Temple and Lehmann bounds for a string-breaking potential for charmonium in the s wave

In the continuum in three dimensions, H = −0.625∇² + V(r), in GeV and GeV⁻¹, for two quarks of mass 1.6, with V(r) = −0.5/r + (1 − e^(−0.2r)). Bound the lowest level E with ℓ = 0, using N-term polynomials in r times r e^(−0.7r) or in r² times r e^(−0.15r²) as reduced radial functions. Errors are relative to the binding energy below V(∞) = 1.

Bounds are rounded outwards (lower ones down, upper ones up), and Temple's parameter ρ is rounded down. Errors and the gap come from the printed numbers.

Temple's bound, E ≥ ⟨H⟩ − σ²/(ρ − ⟨H⟩) with σ² = ⟨H²⟩ − ⟨H⟩², follows from (H − E)(H − ρ) ≥ 0. It needs a ρ above ⟨H⟩ and no higher than the rest of this sector's spectrum. Interval arithmetic shows V ≥ 0.8086 − 1.575/r. That Coulomb potential, a constant plus 0.625[−b/r] with b = 2.52, adds 0.625[−b²/(2n + 2)²] to that constant for n nodes. It therefore has its second level at 0.8086 + 0.625[−(2.52/4)²] ≈ 0.5605, so take ρ = 0.56. For reference, node counting gives 0.278220388 < E < 0.278220389. The tables give the N-term Ritz upper bound, that state's variance and Temple bound, and Lehmann's lower bound. Brackets give errors from the middle of the node count's interval.

For u = r e^(−0.7r), Hu/u = 0.375/r + 0.69375 − e^(−0.2r). ⟨1/r⟩ = 0.7 and ⟨e^(−0.2r)⟩ = 343/512 ≈ 0.669922, so ⟨H⟩ ≈ 0.286328. The square is 0.140625/r² + 0.5203125/r + 0.4812890625 − 0.75e^(−0.2r)/r − 1.3875e^(−0.2r) + e^(−0.4r), so ⟨H²⟩ ≈ 0.1378125 + 0.3642188 + 0.4812891 − 0.4019531 − 0.9295166 + 0.4705075 ≈ 0.122358 and σ² ≈ 0.04037. Temple subtracts 0.04037/0.2737 ≈ 0.1475.
With u normalized and ru added, the matrices of 1, H and H² are S ≈ [[1, 2.14286], [2.14286, 6.12245]], H ≈ [[0.286328, 0.605504], [0.605504, 2.53576]] and G ≈ [[0.122358, 0.0430306], [0.0430306, 1.75512]]. From the unrounded entries, Ritz's equation is λ² − 1.10660λ + 0.234824 ≈ 0. Lehmann's bound, the best Temple bound in the span, is the root below ρ of det(G − ρH − λ(H − ρS)), here λ² − 3.75651λ + 0.920121 ≈ 0.
N | Ritz | its σ² | its Temple bound | Lehmann
1 | 0.2864 (1.1%) | 0.0404 | 0.138 (19%) | 0.138 (19%)
2 | 0.2863 (1.1%) | 0.0363 | 0.153 (17%) | 0.263 (2.1%)
3 | 0.2794 (0.16%) | 0.00331 | 0.267 (1.6%) | 0.2760 (0.31%)
4 | 0.278254 (0.0047%) | 0.000189 | 0.27758 (0.089%) | 0.27793 (0.040%)
6 | 0.2782295 (0.0013%) | 0.000120 | 0.27780 (0.058%) | 0.278158 (0.0086%)
8 | 0.278220460 (9.9×10⁻⁶%) | 1.17×10⁻⁷ | 0.27822004 (0.000048%) | 0.27822005 (0.000047%)
At N = 8 (0.1 s), the Ritz state's innermost 1% of probability carries 14% of σ², and its outermost 1% carries 45%. The node count's ρ = 0.687 would take Lehmann's bound to 0.27822018 (0.000029%).

For u = r e^(−0.15r²), Hu/u = −0.5/r + 1.5625 − 0.05625r² − e^(−0.2r). ⟨1/r⟩ = √30/(5√π) ≈ 0.6180387, ⟨r²⟩ = 5 and ⟨e^(−0.2r)⟩ ≈ 0.6721124, so ⟨H⟩ ≈ 0.300118. The square is 0.25/r² − 1.5625/r + 2.44140625 + 0.05625r − 0.17578125r² + 0.0031640625r⁴ + e^(−0.2r)/r − 3.125e^(−0.2r) + 0.1125r²e^(−0.2r) + e^(−0.4r), so ⟨H²⟩ ≈ 0.150000 − 0.965686 + 2.441406 + 0.115882 − 0.878906 + 0.131836 + 0.453390 − 2.100351 + 0.329791 + 0.464445 ≈ 0.14181 and σ² ≈ 0.05174. Temple subtracts 0.05174/0.2599 ≈ 0.1991.
Adding r²u gives S ≈ [[1, 5], [5, 41.6667]], H ≈ [[0.300118, 1.50721], [1.50721, 21.4992]] and G ≈ [[0.141807, 0.589242], [0.589242, 15.6361]]. From the unrounded entries, Ritz's equation is λ² − 1.13592λ + 0.250838 ≈ 0. Lehmann's is λ² − 1.29352λ + 0.133396 ≈ 0.
N | Ritz | its σ² | its Temple bound | Lehmann
1 | 0.301 (3.2%) | 0.0517 | 0.101 (25%) | 0.101 (25%)
2 | 0.301 (3.2%) | 0.0519 | 0.100 (25%) | 0.112 (23%)
3 | 0.2857 (1.0%) | 0.0415 | 0.134 (20%) | 0.169 (15%)
4 | 0.2848 (0.91%) | 0.0410 | 0.135 (20%) | 0.169 (15%)
6 | 0.2817 (0.48%) | 0.0363 | 0.151 (18%) | 0.185 (13%)
8 | 0.2805 (0.32%) | 0.0331 | 0.162 (16%) | 0.192 (12%)
At N = 8 (1.8 s), the Ritz state's innermost 1% of probability carries 82% of σ², and its outermost 1% carries 1%.

With ρ = 0.56, the tables give at best 0.27822005 ≤ E ≤ 0.278220460, a gap of 0.000057%.